Can H₆⁵⁺ as a piece of the face-centred cubic lattice hold together at any size?

Nuclei 1–6, each of charge 1, are fixed at (0,0,0), (0,0,2), (0,1,1), (1,0,1), (1,2,1) and (2,1,1), in units of a/√2. An electron in ℝ³, at distances r₁, …, r₆ from them, has H = −½Δ − 1/r₁ − … − 1/r₆ in atomic units. Does its ground energy E(a), plus the nuclear repulsion, ever fall below hydrogen's −0.5? If the charges are multiplied by t, below which t* does some size fall under the scaled atom's −0.5t²?

Bounds are rounded outwards (lower ones down, upper ones up), with coefficients of −1/a² rounded up and sizes after "up to" rounded down. The gap comes from the printed bounds.

The point group C₂v makes the sites within {1,2}, {3,4} and {5,6} equivalent. The repulsion is u/a with u = 8/1 + 3/1.41 + 4/1.73, which with exact distances is between 12.4 and 12.5. So H₆⁵⁺ can be bound only where B = a(−0.5 − E) exceeds u.

Large a. For any vector field F, ‖∇ψ + Fψ‖² ≥ 0 shows that E is above the least value of W = potential + ½div F − ½F². Take F radial, of size Z(1 − r²/(0.5a)²), within 0.5a of each nucleus Z, and zero elsewhere. There the other charges Z′, at distances xa, attract by at most Φ/a + Gr/a², with Φ = Σ Z′/x and G = Σ Z′/(x(x − 0.5)). So W ≥ −Z²/2 − Φ/a − Gr/a² + (Z²r²/2 − 2Zr)/(0.5a)². Minimizing over r leaves −Z²/2 − Φ/a − (2 + 0.25G/Z)²/(0.5a²). Outside, W is harmonic, and it jumps up on leaving a sphere, so it is no lower. With exact distances and Φ and G rounded up, E is above the least of these:
site 1: Φ = 2/1 + 1/1.41 + 2/1.73 ≈ 3.87 and G = 2/(1×0.5) + 1/(1.41×0.914) + 2/(1.73×1.23) ≈ 5.72, giving −0.5 − 3.87/a − 23.6/a²;
site 3: Φ = 4/1 + 1/1.41 ≈ 4.71 and G = 4/(1×0.5) + 1/(1.41×0.914) ≈ 8.78, giving −0.5 − 4.71/a − 35.2/a²;
site 5: Φ = 2/1 + 1/1.41 + 2/1.73 ≈ 3.87 and G = 2/(1×0.5) + 1/(1.41×0.914) + 2/(1.73×1.23) ≈ 5.72, giving −0.5 − 3.87/a − 23.6/a².

Small a. E rises with a (Lieb–Simon) from the united atom's −18, so B ≤ u up to a = 12.4/17.5 ≥ 0.7. Birman–Schwinger floors carry that on. They keep 3 shells of Sturmians a site, and overstate the attraction by giving all later shells the next one's strength, 1/4:
E(0.7) ≥ −6.66 covers a ≤ 12.4/6.16, so up to 2.
E(2) ≥ −3.23 covers a ≤ 12.4/2.73, so up to 4.5.
E(4.5) ≥ −2.54 covers a ≤ 12.4/2.04, so up to 6.
From 6 on, the large-a formula gives B ≤ 10.6 ≤ 12.4. So no size of this H₆⁵⁺ is bound. With 1 and 2 shells the steps only get to 2.1 and 4. It takes 3 steps with 3 shells (40 ms) and 2 steps with 4 shells (40 ms).

Charges times t, at size a/t, have t² times the energy and t³ times the repulsion, so t* = sup B/u. (Below it the cluster beats one atom and bare nuclei, though it may still break up in other ways.) The floors below use 12 shells, or where starred Neumann bracketing with a sphere around each nucleus. Between rows E rises, and a²E lies above its chord, being a minimum of functions linear in a. That gives a ceiling on B throughout the stretch from the row before. The last column, from Gaussians, is uncertified.
a | E ≥ | B ≤ | B ≤, throughout | B ≈
0.5 | −8.165 | 3.84 | 4.09 | 3.83
1 | −5.199 | 4.70 | 4.70 | 4.70
1.5 | −3.856 | 5.04 | 5.04 | 5.03
2 | −3.086 | 5.18 | 5.18 | 5.17
2.5 | −2.585 | 5.22 | 5.22 | 5.21
3 | −2.235 | 5.21 | 5.23 | 5.19
4 | −1.779 | 5.12 | 5.21 | 5.09
5 | −1.504 | 5.02 | 5.12 | 4.97
6 | −1.328 | 4.97 | 5.03 | 4.86
8 | −1.134 | 5.08 | 5.11 | 4.76
10 | −1.041 | 5.41 | 5.41 | 4.73
12 | −0.9936 | 5.93 | 5.93 | 4.72
15 | −0.9518* | 6.78 | 6.78 | 4.71
20 | −0.8167* | 6.34 | 6.80 | 4.71
Beyond 20, the large-a formula gives B ≤ 6.47. At a = 2.5 a Sturmian trial function has E ≤ −2.579, so B reaches 5.19. The ceiling 6.8 comes from 15 ≤ a ≤ 20, where B is really about 4.71, so most of the slack there is in the floors. So 5.19/12.5 ≤ t* ≤ 6.8/12.4, or t* is in [0.415, 0.549], a gap of 32% of the lower end.